A one-dimensional atom ABC with contact forces

The real line holds one particle A of mass 5 and charge −1, one particle B of mass 2 and charge −1 and a fixed centre C of charge 2. H = Σpᵢ²/2mᵢ + Σgᵢⱼδ(xᵢ − xⱼ) over three pairs (ħ = 1), with the charges' products g(AB) = 1, g(AC) = −2 and g(BC) = −2. Is ABC stable, and where is the bottom E of its spectrum?

Decimal bounds, including those on the margin of stability, are rounded outwards (lower ones down, upper ones up). Percentages come from the printed bounds.

A pair of reduced mass μ has the cusp exp(−κ|x|), with κ = −μg: κ(AB) = −1 × 10/7 = −10/7, κ(AC) = 2 × 5 = 10 and κ(BC) = 2 × 2 = 4. So AC is bound at −½ × 10 × 2 = −10 and BC is bound at −½ × 4 × 2 = −4.

Share each particle's kinetic energy equally among its attractive pairs (one for A, one for B), which then have reduced masses μ(AC) = 5 and μ(BC) = 2. Dropping the AB repulsion leaves E ≥ −Σμg²/2 = −14.

Barta: E is at least the least Hψ/ψ of any positive ψ. The product ψ of the three cusps cancels every δ, and decays in each gap at the rate a = Σκ of the pairs spanning it. With vᵢ = −∂ᵢ ln ψ/mᵢ, the three orderings up to reflection have
ordering | a | v | Hψ/ψ = −Σ½mv² | probability
ABC | 60/7, 14 | −12/7, −19/7, 0 | −360/49 − 361/49 = −103/7 | 9/88
ACB | 60/7, 18/7 | −12/7, 0, 9/7 | −360/49 − 81/49 = −9 | 49/88
BAC | 18/7, 14 | −9/7, −16/7, 0 | −81/49 − 640/49 = −103/7 | 15/44
The least value, in ABC and BAC, proves E ≥ −103/7 ≥ −14.7143. The probabilities go as 1/Πa, and averaging gives E ≤ −888/77 ≤ −11.5324.

The v need not be a gradient. Squaring ∂ᵢ + mᵢvᵢ proves E ≥ −max Σ½mv² whenever the separation speeds of two neighbours, before and after their exchange, add up to at least −2g: −2 for AB, 4 for AC and 4 for BC. The centre C keeps v = 0. The optimum rounds to this, with v reversed and negated in mirror images.
ordering | v | Σ½mv²
ABC | −1.46, −2.53, 0 | 11.7299
ACB | −1.95, 0, 1.47 | 11.66715
BAC | −1.12, −2.05, 0 | 11.76065
In ACB, for instance, AC has 1.95 + 2.05 = 4 with CAB and CB has 1.47 + 2.53 = 4 with ABC. Hence E ≥ −11.76065.

For an upper bound, let the rate in a gap depend freely on the two groups that it separates: a = 9.1 for A–BC, 2.7 for B–AC and 13.5 for C–AB.
ordering | probability | v | Σ½mv² | contacts Σga
ABC | 0.1067 | −1.82, −2.2, 0 | 13.12 | 9.1 − 27 = −17.9
ACB | 0.5336 | −1.82, 0, 1.35 | 10.10 | −18.2 − 5.4 = −23.6
BAC | 0.3597 | −1.35, −2.16, 0 | 13.49 | 2.7 − 27 = −24.3
The unrounded entries give E ≤ −11.6011, and sums of 3, 8 and 24 such functions give −11.6181, −11.6436 and −11.6489 (0.37 s).

Against E ≤ −11.6489, relative gaps are 20% for shared kinetic energy, 26% for Barta and 0.53% for the unrounded v, whose bound is −11.7108 (5 ms). Dropping the AB repulsion lowers that to −14.000. Uncertified, the optimum's multipliers (and the trial state) give probability 0.494 (0.516) to ACB, 0.388 (0.375) to BAC and 0.118 (0.109) to ABC, while ⟨δ⟩ is 1.72 (1.85) for AB, 9.66 (9.69) for AC and 2.92 (2.89) for BC.

Thresholds are −10 for B + AC, −4 for A + BC and 0 for C + AB. So ABC is stable, by at least 1.6489 and at most 1.7108, against B + AC.